Three gravitating masses, 2, 2 and 3

In the 3D continuum (ħ = 1), three particles with masses 2, 2 and 3 have
H = p₁²/4 + p₂²/4 + p₃²/6 − 4/r₁₂ − 6/r₁₃ − 6/r₂₃.
E is the bottom of the spectrum at zero total momentum, with no exchange symmetry imposed.

Final and intermediate bounds are rounded outwards (lower ones down, upper ones up), with their coefficients rounded in the safe direction and the minima after the result to the nearest. Gaps come from the printed bounds.

1. Pairs. If the momentum k is conjugate to a separation r, then ak² − g/r is a hydrogen atom, so at least −g²/(4a). A sum of such terms is at least the sum of their minima. If each particle splits its kinetic energy equally among its pairs, they get a = 1/4, 5/24, 5/24, and E ≥ −(16/(1/4) + 2·36/(5/24))/4 = −102.4.

2. Pairs at zero total momentum. Each of these momenta is conjugate to its pair's separation, and is squared using p₁ + p₂ + p₃ = 0:
k₁₂ = p₁/2 − p₂/2, k₁₂² = p₁²/2 + p₂²/2 − p₃²/4
k₁₃ = 0.64p₁ − 0.36p₃, k₁₃² = 0.64p₁² − 0.2304p₂² + 0.36p₃²
k₂₃ = 0.64p₂ − 0.36p₃, k₂₃² = −0.2304p₁² + 0.64p₂² + 0.36p₃²
The kinetic energy is at least 0.241k₁₂² + 0.315k₁₃² + 0.315k₂₃², term by term:
p₁²: (1/2)·0.241 + 0.64·0.315 − 0.2304·0.315 ≤ 1/4
p₂²: (1/2)·0.241 − 0.2304·0.315 + 0.64·0.315 ≤ 1/4
p₃²: −(1/4)·0.241 + 0.36·0.315 + 0.36·0.315 ≤ 1/6
So E ≥ −(16/0.241 + 2·36/0.315)/4 ≥ −73.75.

3. Local energy. The positive ψ = exp(−4r₁₂ − 7.2r₁₃ − 7.2r₂₃) cancels every 1/r, and by Barta's inequality E is at least the least value of
Hψ/ψ = −8 − 21.6 − 21.6 − 14.4·cos θ₁ − 14.4·cos θ₂ − 17.28·cos θ₃,
where θᵢ is the triangle's angle at i. With unit vectors eᵢ along the opposite sides, taken round the triangle, Σ wᵢ cos θᵢ = w₁w₂w₃(Σ 1/wᵢ² − |Σ eᵢ/wᵢ|²)/2. Dropping the square leaves (17.28·14.4/14.4 + 17.28·14.4/14.4 + 14.4·14.4/17.28)/2 = 23.28. So E ≥ −74.48.

4. A trial state. Any state's mean energy bounds E from above. Put r₁₂ = x + y, r₁₃ = x + z, r₂₃ = y + z, with volume r₁₂r₁₃r₂₃ dx dy dz. For the weight exp(−αx − βy − γz), let Π = αβγ. In units of 1/Π³, the overlap (the integral of 1) is 2(α + β + γ)(αβ + αγ + βγ) − 4Π, and the integral of 1/r₁₂ is 2α²β² + (α + β + γ)Π. By parts, ψ = e^(−F) has ⟨p²⟩ = ⟨∇²F⟩/2. Take ψ = exp(−r₁₂ − 3r₁₃/2 − 3r₂₃/2).
ψ² has (α, β, γ) = (5, 5, 6), Π = 150 and overlap 2·16·85 − 4·150 = 2120. 1/r₁₂ gives 2·25² + 2400 = 3650, 1/r₁₃ gives 2·30² + 2400 = 4200 and 1/r₂₃ gives 2·30² + 2400 = 4200.
Then p₁² gives 3650 + (3/2)·4200 = 9950, p₂² gives 3650 + (3/2)·4200 = 9950 and p₃² gives (3/2)·4200 + (3/2)·4200 = 12600. The kinetic energy is (1/4)·9950 + (1/4)·9950 + (1/6)·12600 = 7075 and the net attraction is 4·3650 + 6·4200 + 6·4200 = 65000.
Multiplying the exponents by λ gives ⟨H⟩ ≤ 3.3373λ² − 30.660λ. At λ ≈ 4.594, E ≤ −30.660²/(4·3.3373) ≤ −70.41.

Result: −73.75 ≤ E ≤ −70.41. Relative to the trial state's total binding, 70.41, the gaps are 45.4% (equal shares), 4.7% (tuned shares) and 5.8% (local energy). A large basis gives −70.50 (uncertified), 3.25 above the lower bound and 0.09 below the upper.

In the trial state at λ = 4.594, ⟨p₁²⟩ ≈ 99.053, ⟨p₂²⟩ ≈ 99.053 and ⟨p₃²⟩ ≈ 125.43. The pair terms of step 2 then average:
12: 0.241·67.696 − 4·7.9095 ≈ −15.32, against the minimum −16.60
13: 0.315·85.727 − 6·9.1013 ≈ −27.60, against the minimum −28.57
23: 0.315·85.727 − 6·9.1013 ≈ −27.60, against the minimum −28.57

Second case. Three particles with masses 2, 2 and 3 have
H = p₁²/4 + p₂²/4 + p₃²/6 − 1/r₁₂ − 1/r₁₃ − 1/r₂₃.

1. Pairs. If each particle splits its kinetic energy equally among its pairs, they get a = 1/4, 5/24, 5/24, and E ≥ −(1/(1/4) + 2/(5/24))/4 = −3.4.

2. Pairs at zero total momentum.
k₁₂ = p₁/2 − p₂/2, k₁₂² = p₁²/2 + p₂²/2 − p₃²/4
k₁₃ = 0.58p₁ − 0.42p₃, k₁₃² = 0.58p₁² − 0.2436p₂² + 0.42p₃²
k₂₃ = 0.58p₂ − 0.42p₃, k₂₃² = −0.2436p₁² + 0.58p₂² + 0.42p₃²
The kinetic energy is at least 0.305k₁₂² + 0.289k₁₃² + 0.289k₂₃², term by term:
p₁²: (1/2)·0.305 + 0.58·0.289 − 0.2436·0.289 ≤ 1/4
p₂²: (1/2)·0.305 − 0.2436·0.289 + 0.58·0.289 ≤ 1/4
p₃²: −(1/4)·0.305 + 0.42·0.289 + 0.42·0.289 ≤ 1/6
So E ≥ −(1/0.305 + 2/0.289)/4 ≥ −2.550.

3. Local energy. The positive ψ = exp(−r₁₂ − 1.2r₁₃ − 1.2r₂₃) cancels every 1/r, and by Barta's inequality E is at least the least value of
Hψ/ψ = −1/2 − 0.6 − 0.6 − 0.6·cos θ₁ − 0.6·cos θ₂ − 0.48·cos θ₃,
where θᵢ is the triangle's angle at i. Dropping the square leaves (0.6·0.6/0.48 + 0.6·0.48/0.6 + 0.6·0.48/0.6)/2 = 0.855. So E ≥ −2.555.

4. A trial state. Take ψ = exp(−3r₁₂/2 − 2r₁₃ − 2r₂₃).
ψ² has (α, β, γ) = (7, 7, 8), Π = 392 and overlap 2·22·161 − 4·392 = 5516. 1/r₁₂ gives 2·49² + 8624 = 13426, 1/r₁₃ gives 2·56² + 8624 = 14896 and 1/r₂₃ gives 2·56² + 8624 = 14896.
Then p₁² gives (3/2)·13426 + 2·14896 = 49931, p₂² gives (3/2)·13426 + 2·14896 = 49931 and p₃² gives 2·14896 + 2·14896 = 59584. The kinetic energy is (1/4)·49931 + (1/4)·49931 + (1/6)·59584 = 209377/6 and the net attraction is 13426 + 14896 + 14896 = 43218.
Multiplying the exponents by λ gives ⟨H⟩ ≤ 6.3264λ² − 7.8350λ. At λ ≈ 0.6192, E ≤ −7.8350²/(4·6.3264) ≤ −2.425.

Result: −2.550 ≤ E ≤ −2.425. Relative to the trial state's total binding, 2.425, the gaps are 40.2% (equal shares), 5.2% (tuned shares) and 5.4% (local energy). A large basis gives −2.427 (uncertified).

In the trial state at λ = 0.6192, ⟨p₁²⟩ ≈ 3.4706, ⟨p₂²⟩ ≈ 3.4706 and ⟨p₃²⟩ ≈ 4.1416. The pair terms of step 2 then average:
12: 0.305·2.4352 − 1.5071 ≈ −0.764, against the minimum −0.820
13: 0.289·2.9070 − 1.6722 ≈ −0.832, against the minimum −0.865
23: 0.289·2.9070 − 1.6722 ≈ −0.832, against the minimum −0.865

Third case. Three particles with masses 2, 2 and 3 have
H = p₁²/4 + p₂²/4 + p₃²/6 − 1/r₁₂ − 1/r₁₃ − 4/r₂₃.

1. Pairs. If each particle splits its kinetic energy equally among its pairs, they get a = 1/4, 5/24, 5/24, and E ≥ −(1/(1/4) + 1/(5/24) + 16/(5/24))/4 = −21.4.

2. Pairs at zero total momentum.
k₁₂ = 5p₁/6 − p₂/6, k₁₂² = 5p₁²/6 + p₂²/6 − 5p₃²/36
k₁₃ = 0.9p₁ − p₃/10, k₁₃² = 0.9p₁² − 0.09p₂² + p₃²/10
k₂₃ = 0.57p₂ − 0.43p₃, k₂₃² = −0.2451p₁² + 0.57p₂² + 0.43p₃²
The kinetic energy is at least 0.206k₁₂² + 0.198k₁₃² + 0.408k₂₃², term by term:
p₁²: (5/6)·0.206 + 0.9·0.198 − 0.2451·0.408 ≤ 1/4
p₂²: (1/6)·0.206 − 0.09·0.198 + 0.57·0.408 ≤ 1/4
p₃²: −(5/36)·0.206 + 0.1·0.198 + 0.43·0.408 ≤ 1/6
So E ≥ −(1/0.206 + 1/0.198 + 16/0.408)/4 ≥ −12.29.

3. Local energy. The positive ψ = exp(−r₁₂ − 1.2r₁₃ − 4.8r₂₃) cancels every 1/r, and by Barta's inequality E is at least the least value of
Hψ/ψ = −1/2 − 0.6 − 9.6 − 0.6·cos θ₁ − 2.4·cos θ₂ − 1.92·cos θ₃,
where θᵢ is the triangle's angle at i. With unit vectors eᵢ along the opposite sides, taken round the triangle, Σ wᵢ cos θᵢ = w₁w₂w₃(Σ 1/wᵢ² − |Σ eᵢ/wᵢ|²)/2. Here that vector's length is at least 5/3 − 5/12 − 25/48 ≥ 0, so the cosine terms are largest on a line with particle 1 in the middle, where they give 2.4 + 1.92 − 0.6 = 3.72. So E ≥ −14.42.

4. A trial state. Take ψ = exp(−r₁₂ − 3r₁₃/2 − 9r₂₃/2).
ψ² has (α, β, γ) = (5, 11, 12), Π = 660 and overlap 2·28·247 − 4·660 = 11192. 1/r₁₂ gives 2·55² + 18480 = 24530, 1/r₁₃ gives 2·60² + 18480 = 25680 and 1/r₂₃ gives 2·132² + 18480 = 53328.
Then p₁² gives 24530 + (3/2)·25680 = 63050, p₂² gives 24530 + (9/2)·53328 = 264506 and p₃² gives (3/2)·25680 + (9/2)·53328 = 278496. The kinetic energy is (1/4)·63050 + (1/4)·264506 + (1/6)·278496 = 128305 and the net attraction is 24530 + 25680 + 4·53328 = 263522.
Multiplying the exponents by λ gives ⟨H⟩ ≤ 11.464λ² − 23.545λ. At λ ≈ 1.027, E ≤ −23.545²/(4·11.464) ≤ −12.08.

Result: −12.29 ≤ E ≤ −12.08. Relative to the trial state's total binding, 12.08, the gaps are 77.2% (equal shares), 1.7% (tuned shares) and 19.4% (local energy). A large basis gives −12.10 (uncertified).

In the trial state at λ = 1.027, ⟨p₁²⟩ ≈ 5.9418, ⟨p₂²⟩ ≈ 24.927 and ⟨p₃²⟩ ≈ 26.245. The pair terms of step 2 then average:
12: 0.206·5.4609 − 2.2509 ≈ −1.13, against the minimum −1.21
13: 0.198·5.7287 − 2.3564 ≈ −1.22, against the minimum −1.26
23: 0.408·24.037 − 4·4.8935 ≈ −9.77, against the minimum −9.80